Magnetization curves of an Ising model on the rectangular lattice, with J₁, J₂, J₃ and J₅

The infinite rectangular lattice consists of the integer points (x, y), with metric R² = x² + 2y². Each site has a spin σ = ±1, and H = Σ J σᵢσⱼ, counting each pair once, with couplings labelled by symmetry class.

class | R² | example | pairs per site
1 | 1 | (0,0) to (1,0) | 1
2 | 2 | (0,0) to (0,1) | 1
3 | 3 | (0,0) to (1,1) | 2
5 | 6 | (0,0) to (2,1) | 2

Bound the least energy per site E₀ at each magnetization M from 0 to 1, for (J₁, J₂, J₃, J₅) = (8, −2, 4, 1), (4, 2, 1, 1) and (3, 1, 1, −1).

With spatial averages M = ⟨σ⟩ and C = ⟨σᵢσⱼ⟩, the energy per site is E = J₁C₁ + J₂C₂ + 2J₃C₃ + 2J₅C₅. An inequality that holds in every state of a small cluster can be averaged over all the cluster's symmetry images. That makes it a linear constraint on these moments in any configuration, periodic or not. Below, a, b, c, … are the values on a cluster's sites, in order, and brackets give the classes of their pairs. Coexisting domains of two structures attain the chord between their points (M, E). Kanamori's method proves a chord to be E₀ by writing E minus the chord as a sum of nonnegative terms.

For (8, −2, 4, 1), E = 8C₁ − 2C₂ + 8C₃ + 2C₅. A search of periodic cells suggests these structures, with moments (M, C₁, C₂, C₃, C₅):
I: σ = −1 only where x ≡ 0 mod 2 (2-site cell); (0, −1, 1, −1, 1); E = −16
II: σ = −1 only where x ≡ 0 mod 3 (3-site cell); (1/3, −1/3, 1, −1/3, −1/3); E = −8
III: σ = +1 everywhere; (1, 1, 1, 1, 1); E = 16

On the pair a (0,0), b (1,1) [in class 3], L₁ = ⟨(1−a)(1−b)⟩ = 1 − 2M + C₃ ≥ 0.
On (0,0), (1,0) [in class 1], L₂ = ⟨(1−a)(1−b)⟩ = 1 − 2M + C₁ ≥ 0.
On the triangle a (0,0), b (1,0), c (2,1) [ab in class 1; bc in 3; ac in 5], ⟨(a+b+c)²⟩ = 3 + 2C₁ + 2C₃ + 2C₅ ≥ 1, as the sum is odd, so L₃ = 1 + C₁ + C₃ + C₅ ≥ 0.
Chord I–II is exact, as E − (24M − 16) = 6L₁ + 6L₂ + 2L₃ + 2(1 − C₂) ≥ 0.
On (0,0), (2,1) [in class 5], L₄ = ⟨(1−a)(1−b)⟩ = 1 − 2M + C₅ ≥ 0.
Chord II–III is exact, as E − (36M − 20) = 8L₁ + 8L₂ + 2L₄ + 2(1 − C₂) ≥ 0.

So in a field, with energy E − hM, M = 0 for 0 < h < 24, M = 1/3 for 24 < h < 36 and M = 1 for h > 36. A linear program at fixed M also bounds E₀, starting from the range that the one-site moment leaves each term alone (Fréchet's inequalities). The table gives its bound at the M of I and II as larger clusters are admitted, and the worst gap there, relative to the 16 by which I beats a random arrangement with the same M, which has E = 0.

M | 0 | 1/3 | gap
each term alone (Fréchet) | −20 | −8 | 25%
plus L on ≤ 3 sites | −16 | −8 | 0

For (4, 2, 1, 1), E = 4C₁ + 2C₂ + 2C₃ + 2C₅. The candidates are:
IV: σ = −1 only where x + y ≡ 0 mod 2 (2-site cell); (0, −1, −1, 1, −1); E = −6
V: σ = −1 only where 2x + y ≡ 0 mod 4 (4-site cell); (1/2, 0, 0, 0, 0); E = 0
III: M = 1, E = 10

On the rectangle a (0,0), b (1,0), c (0,1), d (1,1) [ab, cd in 1; ac, bd in 2; ad, bc in 3], ⟨(a+b+c+d−1)²⟩ = 5 − 8M + 4C₁ + 4C₂ + 4C₃ ≥ 1, so L₅ = 1 − 2M + C₁ + C₂ + C₃ ≥ 0.
Chord IV–V is exact, as E − (12M − 6) = 2L₂ + 2L₄ + 2L₅ ≥ 0.
On (0,0), (0,1) [in class 2], L₆ = ⟨(1−a)(1−b)⟩ = 1 − 2M + C₂ ≥ 0.
Chord V–III is exact, as E − (20M − 10) = 2L₁ + 4L₂ + 2L₄ + 2L₆ ≥ 0.
So M = 0 for 0 < h < 12, M = 1/2 for 12 < h < 20 and M = 1 for h > 20.

For (3, 1, 1, −1), E = 3C₁ + C₂ + 2C₃ − 2C₅. The candidates are:
I: M = 0, E = −6
VI: σ = −1 only where x + 2y ≡ 0 mod 4 (4-site cell); (1/2, 0, 0, 0, 1); E = −2
III: M = 1, E = 4

Chord I–VI is exact, as E − (8M − 6) = L₁ + 2L₂ + L₅ + 2(1 − C₅) ≥ 0.
Chord VI–III is exact, as E − (12M − 8) = 2L₁ + 3L₂ + L₆ + 2(1 − C₅) ≥ 0.
So M = 0 for 0 < h < 8, M = 1/2 for 8 < h < 12 and M = 1 for h > 12. At M = 0 the linear program's bound, with Fréchet's inequalities always kept, drops from −6 to −8 without L₅. No other single L matters there.

The searches whose results were kept took under 0.01 s, with candidate clusters and inequalities already listed.